A Robin wall in a linear potential

(a) A particle on x > 0, with ψ′(0) = (1/4)ψ(0), has H = −d²/dx² + V with V = 9x (ħ²/2m = 1). Enclose its lowest energy E₀.
(b) A particle on x > 0, with ψ′(0) = (1/2)ψ(0), has H = −d²/dx² + V with V = 9x (ħ²/2m = 1). Enclose its lowest energy E₀.
(c) A particle on x > 0, with ψ′(0) = ψ(0), has H = −d²/dx² + V with V = 9x (ħ²/2m = 1). Enclose its lowest energy E₀.

Bounds are rounded outwards (lower ones down, upper ones up). Gaps and percentages come from the rounded numbers as printed.

(a) The energy is ∫(ψ′² + Vψ²) + (1/4)ψ(0)². Completing the square with any W gives ∫((ψ′ + Wψ)² + Uψ²), with U = V + W′ − W², plus a boundary term. The boundary term is (W(0) + 1/4)ψ(0)², so W(0) = −1/4 gives E₀ ≥ inf U.

With W = ax/(x + 2) − 1/4, inf U is largest near a = 8.22. For W = 8x/(x + 2) − 1/4, U = 9x + 16/(x + 2)² − (31x − 2)²/(16(x + 2)²), and
  (x + 2)²(U − 63/16) = 9x³ − 28x² + 28x = 7x(x − 2)² + 2x³ ≥ 0
so E₀ ≥ 63/16 > 3.93.

Upper bound. In this form of the energy a trial state needs no condition at 0. Take ψ = (1 + 4x)φ with φ = e^(−3x), so that ψ′/φ = 1 − 12x. Averaging over the normalized φ², ⟨xⁿ⁺¹⟩/⟨xⁿ⟩ = (n + 1)/6, so ⟨x⟩ = 1/6, ⟨x²⟩ = 1/18 and ⟨x³⟩ = 1/36. Then
  norm = ⟨16x² + 8x + 1⟩ = 8/9 + 4/3 + 1 = 29/9
  kinetic = ⟨144x² − 24x + 1⟩ = 8 − 4 + 1 = 5
  potential = ⟨144x³ + 72x² + 9x⟩ = 4 + 4 + 3/2 = 19/2
Also ψ(0)²/∫φ² = 6, so E₀ ≤ (5 + 19/2 + 3/2)/(29/9) = 144/29 < 4.97.

So 3.93 ≤ E₀ ≤ 4.97, a gap of 21% of the zero-point energy. Numerically (uncertified) E₀ ≈ 4.890. On the same scale the lower bound misses it by 20%, and the upper by 1.6%.

(b) The energy is ∫(ψ′² + Vψ²) + (1/2)ψ(0)². The boundary term is (W(0) + 1/2)ψ(0)², so W(0) = −1/2 gives E₀ ≥ inf U.

With W = ax/(x + 2) − 1/2, inf U is largest near a = 8.74. For W = 17x/(2(x + 2)) − 1/2, U = 9x + 17/(x + 2)² − (8x − 1)²/(x + 2)², and
  (x + 2)²(U − 4) = 9x³ − 32x² + 36x = 9x(x − 2)² + 4x² ≥ 0
so E₀ ≥ 4.

Upper bound. Take ψ = (1 + 3x)φ with φ = e^(−5x/2), so that ψ′/φ = 1/2 − 15x/2. Averaging over the normalized φ², ⟨xⁿ⁺¹⟩/⟨xⁿ⟩ = (n + 1)/5, so ⟨x⟩ = 1/5, ⟨x²⟩ = 2/25 and ⟨x³⟩ = 6/125. Then
  norm = ⟨9x² + 6x + 1⟩ = 18/25 + 6/5 + 1 = 73/25
  kinetic = ⟨225x²/4 − 15x/2 + 1/4⟩ = 9/2 − 3/2 + 1/4 = 13/4
  potential = ⟨81x³ + 54x² + 9x⟩ = 486/125 + 108/25 + 9/5 = 1251/125
Also ψ(0)²/∫φ² = 5, so E₀ ≤ (13/4 + 1251/125 + 5/2)/(73/25) = 7879/1460 < 5.40.

So 4.00 ≤ E₀ ≤ 5.40, a gap of 26% of the zero-point energy. Numerically (uncertified) E₀ ≈ 5.319. On the same scale the lower bound misses it by 25%, and the upper by 1.5%.

(c) The energy is ∫(ψ′² + Vψ²) + ψ(0)². The boundary term is (W(0) + 1)ψ(0)², so W(0) = −1 gives E₀ ≥ inf U.

With W = ax/(x + 2) − 1, inf U is largest near a = 9.77. For W = 19x/(2(x + 2)) − 1, U = 9x + 19/(x + 2)² − (17x − 4)²/(4(x + 2)²), and
  (x + 2)²(U − 15/4) = 9x³ − 40x² + 55x = 9x(x − 20/9)² + 95x/9 ≥ 0
so E₀ ≥ 15/4 = 3.75.

Upper bound. Take ψ = (1 + 4x)φ with φ = e^(−5x/2), so that ψ′/φ = 3/2 − 10x. Averaging over the normalized φ², ⟨xⁿ⁺¹⟩/⟨xⁿ⟩ = (n + 1)/5, so ⟨x⟩ = 1/5, ⟨x²⟩ = 2/25 and ⟨x³⟩ = 6/125. Then
  norm = ⟨16x² + 8x + 1⟩ = 32/25 + 8/5 + 1 = 97/25
  kinetic = ⟨100x² − 30x + 9/4⟩ = 8 − 6 + 9/4 = 17/4
  potential = ⟨144x³ + 72x² + 9x⟩ = 864/125 + 144/25 + 9/5 = 1809/125
Also ψ(0)²/∫φ² = 5, so E₀ ≤ (17/4 + 1809/125 + 5)/(97/25) = 11861/1940 < 6.12.

So 3.75 ≤ E₀ ≤ 6.12, a gap of 39% of the zero-point energy. Numerically (uncertified) E₀ ≈ 6.039. On the same scale the lower bound misses it by 38%, and the upper by 1.3%.